Cutting a 14-site piece of the square lattice into fragments: lower bounds in the attractive Hubbard model

The sites, with one orbital each, lie on a square grid:

 1   2   3   4   5
 6   7       8   9
    10  11  12
    13  14

The 17 nearest-neighbour bonds are 1–2–3–4–5, 6–7, 8–9, 10–11–12, 13–14, 1–6, 2–7, 4–8, 5–9, 7–10, 8–12, 10–13 and 11–14. The Hamiltonian is H = −t Σ hᵢⱼ + U Σ nᵢ↑nᵢ↓, where hᵢⱼ = Σσ (c†ᵢσ cⱼσ + h.c.) hops along a bond. Here t = 1 and U = −4, so energies are in units of t.

We bound E₀, the lowest energy of this finite lattice model with eight electrons, using interacting pieces of at most six sites.

Bounds are rounded outwards (lower ones down, upper ones up, after a tiny safety margin that can shift even round values). Gaps and percentages come from the printed numbers.

From above, the best determinant found gives −21.506 and a matrix-product state of bond dimension 200 gives E₀ ≤ −23.268, with a hopping energy of −12.3. For a lower bound, put xᵢ = nᵢ − 1 and qᵢ = xᵢ²/2. Since Σxᵢ = −6, the on-site terms equal −4Σqᵢ + 12, and any multiple μ(Σxᵢ + 6) can be subtracted. If H is cut into pieces, E₀ is at least the sum of their lowest eigenvalues, each taken over all electron numbers N and spins S (Anderson's bound).

Start with the stars (a site and its neighbours). Each term is shared equally among those of the 14 pieces that contain it. Here μ = −1.2, which leaves a constant of 19.2. Like pieces share a row.

piece | how many | N, S | energy ≥
−0.5(h₁₂ + h₂₃ + h₂₇) − (4/3)(q₁ + q₃) − (q₂ + q₇) + 0.4(x₁ + x₃) + 0.3(x₂ + x₇) | 4 | 2, 0 | −4.20463
−0.5(h₁₂ + h₁₆) − (4/3)(q₁ + q₆) − q₂ + 0.4(x₁ + x₆) + 0.3x₂ | 6 | 2, 0 | −3.01272
−0.5(h₂₃ + h₃₄) − (q₂ + q₄) − (4/3)q₃ + 0.3(x₂ + x₄) + 0.4x₃ | 2 | 2, 0 | −2.81299
−0.5(h₂₇ + h₆₇ + h₇,₁₀) − (q₂ + q₇ + q₁₀) − (4/3)q₆ + 0.3(x₂ + x₇ + x₁₀) + 0.4x₆ | 2 | 2, 0 | −3.98922

So E₀ ≥ 19.2 − 4×4.20463 − 6×3.01272 − 2×2.81299 − 2×3.98922 = −29.29926. The pieces' ground states disagree: ⟨h₆₇⟩ is 0.90 in {2, 6, 7, 10} but 1.47 in {1, 6, 7} (the symmetry-averaged trial state has 0.77), and ⟨q₇⟩ is 0.318 in {2, 6, 7, 10} but 0.406 in {7, 10, 11, 13} (the trial state has 0.393). Moving a little of a term to the piece where it contributes the higher energy raises the sum.

The next table tunes the shares, then adds a free-electron piece that spans the whole graph (its minimum is −Σ|one-electron levels|), and then lets overlapping pieces trade terms Sᵢ·Sⱼ, xᵢxⱼ and longer hops that cancel in the sum. Each entry has its own tuned μ. A piece that lies inside a larger one is dropped. A linking piece is a bond that those rings miss, with its neighbours if that makes at most six.

pieces | how many | sites in each | equal | tuned | free piece | trades | gap/hopping energy | seconds
bonds | 17 | 2 | −30.55 | −29.39 | −28.25 | −28.25 | 41% | 0.7
stars | 14 | 3–4 | −29.30 | −25.90 | −25.78 | −25.15 | 15% | 1.6
connected triples | 26 | 3 | −29.55 | −27.29 | −26.75 | −25.78 | 20% | 2.7
squares with linking pieces | 8 | 4–6 | −27.34 | −24.68 | −24.68 | −24.51 | 10% | 5.7
connected sets of four | 36 | 4 | −28.10 | −25.32 | −25.31 | −24.76 | 12% | 8.2
bonds with all their neighbours | 8 | 5–6 | −26.41 | −23.89 | −23.89 | −23.78 | 4.2% | 12

For the bonds with all their neighbours, the three steps remove 80%, 0% and 4% of the equal shares' gap.

Here is a whole certificate on the bonds with all their neighbours, with the shares from the column “tuned” rounded. Here μ = −0.52, which leaves a constant of 15.12. Copies are images under the twofold symmetry of H. A piece's slack is its mean in the symmetry-averaged trial state less its bound.

piece | copies | N, S | energy ≥ | slack
−0.05h₁₂ − 0.11h₂₃ − 0.03h₂₇ − 0.08h₃₄ − 0.11q₁ − 0.27q₂ − 0.62q₃ − 0.02q₄ + 0.02(x₁ + x₄) + 0.04(x₂ + x₃) + 0.01x₇ | 2 | 2, 0 | −0.705 | 0.034
−0.95h₁₂ − (h₁₆ + h₆₇) − 0.66h₂₃ − 0.97h₂₇ − 0.5h₇,₁₀ − 3.89q₁ − 3.66q₂ − 0.88q₃ − 4q₆ − 4.15q₇ + 0.16q₁₀ + 0.5x₁ + 0.43x₂ + 0.18x₃ + 0.52x₆ + 0.38x₇ + 0.13x₁₀ | 2 | 3, 1/2 | −11.451 | 0.138
−0.23h₂₃ − 0.37h₃₄ − 0.16h₄₅ − 0.09h₄₈ − 0.07q₂ − 2.05q₃ − 0.87q₄ − 0.31q₅ + 0.02q₈ + 0.05x₂ + 0.14(x₃ + x₄) + 0.04x₅ + 0.02x₈ | 2 | 2, 0 | −2.218 | 0.086
−0.01(q₇ + q₁₀) | 1 | tie, 0 to 4 electrons | −0.011 | 0.003
−0.55(h₃₄ + h₈,₁₂) − 0.84(h₄₅ + h₈₉) − 0.82h₄₈ − h₅₉ − 0.45(q₃ + q₁₂) − 3.13(q₄ + q₈) − 3.69(q₅ + q₉) + 0.16(x₃ + x₁₂) + 0.34(x₄ + x₈) + 0.48(x₅ + x₉) | 1 | 4, 0 | −10.267 | 0.119

So E₀ ≥ 15.12 − 2×0.705 − 2×11.451 − 2×2.218 − 0.011 − 10.267 = −23.906. The slacks of all copies add up to 0.638, which is this certificate's gap, and 43% of that lies in the piece on {1, 2, 3, 6, 7, 10} and its image. The best entry in the table of all the cuts gives −23.78 ≤ E₀ ≤ −23.268.